Quenched free energy of a disordered helix–coil chain

In this Zimm–Bragg model each unit of an infinite polymer is coil or helix. A step adds a unit, with weight u if coil or v if helix, times x unless it is the first unit of a helix. Steps are independently of type A with u = 3 or B with u = 2, equally likely, and x = 2 and v = 1 throughout. Bound γ = lim ⟨ln Z⟩/N = −βf per step.

Bounds are rounded outwards (lower ones down, upper ones up), as are the least and greatest ratios below. Gaps come from the printed numbers.

The state is the last unit, coil or helix. From the old state (row) to the new (column), the transfer matrices are A = [6 1; 6 2] and B = [4 1; 4 2].

By Jensen, averaging Z itself bounds γ from above: (1/2)A + (1/2)B = [5 1; 5 2] has the characteristic polynomial λ² − 7λ + 5 and top eigenvalue (7 + √29)/2 ≈ 6.1926, so γ ≤ 1.8234. Multiplying each type's matrix by some c > 0 only adds ⟨ln c⟩ to γ, but can improve this annealed bound (Morita). Annealing shifts the types' frequencies to 0.578 and 0.422, and c = (3, 4) counters that. It gives [34 7; 34 14]/2, with eigenvalue (24 + 13√2)/2 ≈ 21.1924, and subtracting (1/2) ln 3 + (1/2) ln 4 leaves γ ≤ 1.8112. Such weights on runs of 2, 3 and 4 steps give 1.8111062, 1.8111062 and 1.8111062. From below, ln Z is convex in the entries' logarithms, so each entry may be replaced by its geometric mean: [4.89898 1; 4.89898 2] has eigenvalue 6.0952, and γ ≥ 1.8075.

End the product of matrices with the column e = (3, 4), which doesn't change γ. A step M after the k steps W multiplies Z by a weighted mean of the ratios of WMe's components to We's, whatever came earlier. So the mean logarithms of the least and greatest ratio bound γ.
k = 0: Ae = (22, 26): 13/2 to 22/3; Be = (16, 20): 5 to 16/3. So (1/2) ln(13/2) + (1/2) ln 5 ≤ γ ≤ (1/2) ln(22/3) + (1/2) ln(16/3), or 1.740 ≤ γ ≤ 1.834.
k = 1: AAe = (158, 184): 92/13 to 79/11; ABe = (116, 136): 68/13 to 58/11; BAe = (114, 140): 7 to 57/8; BBe = (84, 104): 26/5 to 21/4. So (1/4) ln(92/13) + (1/4) ln(68/13) + (1/4) ln 7 + (1/4) ln(26/5) ≤ γ ≤ (1/4) ln(79/11) + (1/4) ln(58/11) + (1/4) ln(57/8) + (1/4) ln(21/4), or 1.801 ≤ γ ≤ 1.814.
k = 2: AAAe = (1132, 1316): 329/46 to 566/79; AABe = (832, 968): 121/23 to 416/79; ABAe = (824, 964): 241/34 to 206/29; ABBe = (608, 712): 89/17 to 152/29; BAAe = (816, 1000): 50/7 to 136/19; BABe = (600, 736): 184/35 to 100/19; BBAe = (596, 736): 92/13 to 149/21; BBBe = (440, 544): 68/13 to 110/21. So 1.8098 ≤ γ ≤ 1.8115.
k = 3: AAAAe = (8108, 9424): 7.161 to 7.163; AAABe = (5960, 6928): 5.264 to 5.266; AABAe = (5908, 6872): 859/121 to 7.101; AABBe = (4360, 5072): 634/121 to 545/104; ABAAe = (5896, 6896): 7.153 to 737/103; ABABe = (4336, 5072): 5.261 to 542/103; ABBAe = (4312, 5048): 631/89 to 539/76; ABBBe = (3184, 3728): 466/89 to 199/38; BAAAe = (5844, 7160): 179/25 to 487/68; BAABe = (4296, 5264): 658/125 to 179/34; BABAe = (4260, 5224): 653/92 to 71/10; BABBe = (3144, 3856): 241/46 to 131/25; BBAAe = (4264, 5264): 329/46 to 7.155; BBABe = (3136, 3872): 121/23 to 784/149; BBBAe = (3120, 3856): 241/34 to 78/11; BBBBe = (2304, 2848): 89/17 to 288/55. The unrounded ratios give 1.81093 ≤ γ ≤ 1.81116.

Gaps are relative to the plain annealed bound's excess over the last row's midpoint, 0.0123.
k | sequences | γ ≥ | γ ≤ | gap | time
3 | 16 | 1.81093 | 1.81116 | 1.9% | <0.01 s
4 | 32 | 1.811084 | 1.811113 | 0.24% | <0.01 s
5 | 64 | 1.8111032 | 1.8111070 | 0.031% | <0.01 s
6 | 128 | 1.81110572 | 1.81110623 | 0.0041% | <0.01 s

The periodic chain AB = [28 8; 32 10] grows at 1.8103 per step, below γ. Long pure stretches, with eigenvalues 4 + √10 and 3 + √5, give 1.8122, above γ.